Second-order bounds on the dipole moment μ_z of nitrous oxide

Nitrous oxide, NNO, is linear, in the order N–N′–O along z. It has N–N′ = 1.13 Å and N′–O = 1.18 Å. Ĥ is the Coulomb Hamiltonian of 10 electrons (12 more are frozen) in 8 orbitals: 1π⁴ 7σ² 2π⁴ of Hartree–Fock (RHF) in cc-pVDZ, and the span of their 3 most occupied MP2 natural virtuals. Its rounded integrals define a finite-basis problem, not the continuum one. Energies are in Eh, with totals counted from E(RHF) = −183.696 Eh. The Fock levels are 1π −0.761 (53% on N′), 7σ −0.693 (84% on N), 2π −0.485 (57% on O), 3π 0.242 and 8σ 0.838. Percentages are uncertified weights of orbitals on atoms and, below, of vectors in excitations i → a of the RHF determinant (only the largest are listed).

ψ is the lowest of 326 ¹A₁ states (in C₂v), and A is the dipole moment μ_z, Σqz over all charges q, about the centre of nuclear charge (in D). Operators are projected on these states. Enclose ⟨A⟩ in ψ with a width quadratic in the error of the trial states φ: the normalized Møller–Plesset wavefunctions through a given order. A sharp floor under the second level may be used. Bounds are rounded outwards. Widths are taken from the printed bounds; other table entries, intermediate steps and diagnostics use unrounded values.

As exceptions, shares of the width and ratios quoted in the text come from the printed numbers. The bound s on the sine of φ's angle to ψ is rounded up.

The one-electron matrix of A has the rounded eigenvalues −5.22 (×2), 0.35 (×2), 3.11, 5.6 (×2), 6.27, and the frozen electrons add −7.04. Filling the unrounded ones from either end with 5 pairs gives A₋ = −20.4 ≤ A ≤ A₊ = 34.8. The second ¹A₁ level (92% 2π → 3π), rounded down, is β = 0.213. A verified Cholesky factorization of Ĥ − β plus a rank-one term proves that only ψ lies below it (this step needs the whole matrix, and is not timed below). Let E and a be the means in φ, r = (Ĥ − E)φ, σ = ‖r‖ and f = (A − a)φ. By Temple and Eckart, the sine of φ's angle to ψ is at most s = σ/√(σ² + (β − E)²).

For x ⊥ φ, subtracting [Ĥ, |x⟩⟨φ| − |φ⟩⟨x|] from A leaves ⟨A⟩ unchanged since ψ is an eigenstate (the hypervirial theorem). In φ, the mean becomes a′ = a − 2⟨r, x⟩ and the spread ρ = ‖f − Kx‖, where K is Ĥ − E projected off φ. Splitting ψ along and across φ then puts ⟨A⟩ between a′ ∓ 2sρ + s²(A∓ − a′ ∓ 2σ‖x‖), and solving Kx ≈ f removes the term linear in s.

Order 8 has E = −0.1328 and σ = 0.03494, so s = 0.03494/√(0.03494² + 0.3458²) ≈ 0.101. It has a = −0.154, ‖f‖ = 5.647 and ⟨r, f⟩ = 0.0162. On f, K has mean 0.76842 and root mean square 0.82949, so the best multiple is x = (0.76842/0.82949²) f = 1.12 f, with ρ = 5.647×√(1 − (0.76842/0.82949)²) ≈ 2.13. With x minimizing ρ among m vectors f, Kf, …:
m | ms | ρ | ‖x‖ | a′ | 2sρ | lower | upper
0 | – | 5.65 | 0 | −0.154 | 1.14 | −1.5 | 1.4
1 | 1 | 2.13 | 6.31 | −0.190 | 0.428 | −0.9 | 0.6
2 | 4 | 1.54 | 7.04 | −0.177 | 0.310 | −0.7 | 0.5
4 | 8 | 0.269 | 8.30 | −0.182 | 0.0541 | −0.45 | 0.24
8 | 14 | 0.0177 | 8.36 | −0.183 | 0.00356 | −0.40 | 0.19
16 | 20 | 4.04×10⁻⁵ | 8.36 | −0.183 | 8.12×10⁻⁶ | −0.40 | 0.18

At m = 8 the bounds are −0.183 − 0.00356 − 0.0101×(20.22 + 0.58) and −0.183 + 0.00356 + 0.0101×(34.98 + 0.58). The two terms in ρ are then 1.2% of the width, against 79% at m = 0. The last x is 85% 2π → 3π, 4.6% 2π³ → 3π³ and 4.4% 1π 2π → 3π², and its largest contributions to a′ − a are −0.096 (2π → 3π), 0.045 (2π³ → 3π³) and 0.033 (1π 2π → 3π²).

Diagonalization gives −0.18, from which these errors are counted. Each row uses the first m within 15% of its best width, and the last column divides its width by 0.423, the distance from RHF's −0.604 to the uncertified true −0.181 (A₋ or A₊ marks a bound no better than that):
φ | dimension | σ | s | error of a | of the last a′ | width at m = 0 | m used | lower | upper | relative width
RHF | 1 | 0.486 | 0.917 | −0.42 | 0.18 | 55 | 0 | A₋ | A₊ | 130
order 1 | 43 | 0.226 | 0.567 | −0.35 | 0.00042 | 32 | 4 | −9 | 14 | 54
order 2 | 249 | 0.123 | 0.338 | −0.057 | −0.016 | 15 | 4 | −3.1 | 4.4 | 18
order 3 | 326 | 0.0942 | 0.265 | −0.079 | −0.010 | 9.9 | 4 | −2.0 | 2.7 | 11
order 4 | 326 | 0.0772 | 0.219 | 0.058 | −0.0079 | 7.7 | 4 | −1.4 | 1.8 | 7.6
order 6 | 326 | 0.0525 | 0.151 | 0.045 | −0.0036 | 4.7 | 8 | −0.7 | 0.7 | 3.3
order 8 | 326 | 0.0349 | 0.101 | 0.028 | −0.0016 | 2.9 | 8 | −0.40 | 0.19 | 1.4

For RHF the commutator gains less than 15%. From order 1 to order 8, s falls 5.6-fold, the plain width 11-fold and the corrected one 39-fold. The RHF value, −0.604, is first excluded by order 8, and that proves that correlation in this space raises ⟨A⟩ by 0.20 to 0.79 D. The sign of ⟨A⟩ is left open. Of the uncertified shift, 0.423, changes of occupation (chiefly 1π −0.043, 7σ −0.017, 2π −0.112, 3π +0.158 and 8σ +0.013) supply 0.348. The other 0.075 is off-diagonal, A_pq times the density matrix, with its largest terms from 2π–3π (4×3.55×0.0251 ≈ 0.36) and 1π–2π (4×3.81×(−0.0127) ≈ −0.19).

Changing N′–O from 1.18 Å, with new orbitals, order 8 gives:
N′–O | RHF | range | s | m | ρ | a′ | lower | upper
1.00 Å | 1.2 | [−19.8, 33.7] | 0.0020 | 16 | 3.3×10⁻⁵ | 1.31813 | 1.31804 | 1.31826
1.30 Å | −1.42 | [−21.6, 33.1] | 0.53 | 4 | 0.96 | −1 | −9 | 11
1.40 Å | −1.79 | [−24.9, 34.6] | 0.84 | 1 | 5.0 | −2 | A₋ | 33